An electron and a repulsive charge in a quarter disc: Temple and Lehmann bounds

In effective atomic units, H = −½∇² + 1/r acts in the 2D continuum region r < 1.5, 0 < φ < π/2, with ψ = 0 at r = 1.5 and ψ = 0 on the flat part of the boundary. Enclose E, the lowest level with the angular factor sin 2φ. Levels are counted within that sector.

Bounds, including intermediate ones, are rounded outwards (lower ones down, upper ones up). Gaps and percentages come from the printed numbers.

If E < ρ ≤ E₂, the second level, then (H − E)(H − ρ) ≥ 0. That gives Temple's E ≥ ⟨H⟩ − variance/(ρ − ⟨H⟩) whenever ⟨H⟩ < ρ. Since 1/r ≥ 2/3, and the second level without it is at least 15.74, E₂ ≥ 16.40. Rounding down, take ρ = 16.

The angular factor is an eigenfunction of the angular Laplacian with eigenvalue −4. Put r = 1.5x and write the radial function as r² f(x). On 0 < x < 1,
  Hf = [−2x f″ − 10f′ + 6f]/(9x).
The measure is x⁵ dx, and f needs f(1) = 0. The first three basis functions are
  f₁ = 1 − x,  Hf₁ = (16/9)/x − 2/3
  f₂ = x − x²,  Hf₂ = −(10/9)/x + 10/3 − (2/3)x
  f₃ = x² − x³,  Hf₃ = −8/3 + (16/3)x − (2/3)x²
i, j | ⟨fᵢ, fⱼ⟩ | ⟨fᵢ, Hfⱼ⟩ | ⟨Hfᵢ, Hfⱼ⟩
1, 1 | 1/168 | 41/945 | 158/405
1, 2 | 1/252 | 23/756 | 190/567
2, 2 | 1/360 | 1/42 | 131/378
1, 3 | 1/360 | 17/756 | 1739/5670
2, 3 | 1/495 | 2/105 | 397/1134
3, 3 | 1/660 | 8/495 | 1066/2835

Alone, f₁ has ⟨H⟩ = 328/45 ≈ 7.289 and variance 12.41. Subtracting 12.41/8.711 ≈ 1.425 gives E ≥ 5.86.
The 2×2 secular equation 45ε² − 1188ε + 6140 = 0 has roots 7.0522 and 19.348 (rounded up), so E ≤ 7.0522. Lehmann's vector, which maximizes the Temple bound, is near
  f = 3f₁ − 2f₂ = 3 − 5x + 2x²,
  Hf = (68/9)/x − 26/3 + (4/3)x,
with ⟨H⟩ = 304/43 ≈ 7.0698 and variance 1.367. Subtracting 1.367/8.930 ≈ 0.1531 gives E ≥ 6.916.
The 3×3 secular equation 63ε³ − 4032ε² + 68860ε − 306064 = 0 has roots 7.0002, 17.627 and 39.374 (rounded up), so E ≤ 7.0002. Lehmann's vector is near
  f = 4f₁ + 6f₂ − 7f₃ = 4 + 2x − 13x² + 7x³,
  Hf = (4/9)/x + 36 − (124/3)x + (14/3)x²,
with ⟨H⟩ = 13088/1867 ≈ 7.01018 and variance 0.1862. Subtracting 0.1862/8.990 ≈ 0.02071 gives E ≥ 6.9894.

More polynomials close the gap, which is given relative to Δ = E₂ − E ≈ 10.2:
functions | Ritz upper | Temple with Ritz's vector | Lehmann lower | gap/Δ | seconds
1 | 7.3 | 5.8 | 5.8 | 0.15 | 0.001
2 | 7.06 | 6.83 | 6.93 | 0.013 | 0.002
3 | 7.0002 | 6.9701 | 6.9903 | 9.7e-4 | 0.003
4 | 6.9984 | 6.9958 | 6.9972 | 1.2e-4 | 0.004
6 | 6.9982111 | 6.9982050 | 6.9982081 | 2.9e-7 | 0.005
8 | 6.9982108734 | 6.9982108686 | 6.9982108713 | 2.1e-10 | 0.009

The lower bound that each floor gives, with three functions (the last is min Hψ/ψ for a polynomial with one node):
floor | ρ | Lehmann
potential's minimum | 16.4 | 6.99122
local energy | 17.1 | 6.99289
At ρ = 16, raising the lower bound from 6.9903 to 6.9982108713 closes 80% of the 3-function gap.

Local-energy bounds on the same level as the outer wall moves:
outer wall's r | lower | upper
1.05 | 13.590 | 13.591
1.35 | 8.500 | 8.501
1.5 | 6.998 | 6.999
1.95 | 4.340 | 4.341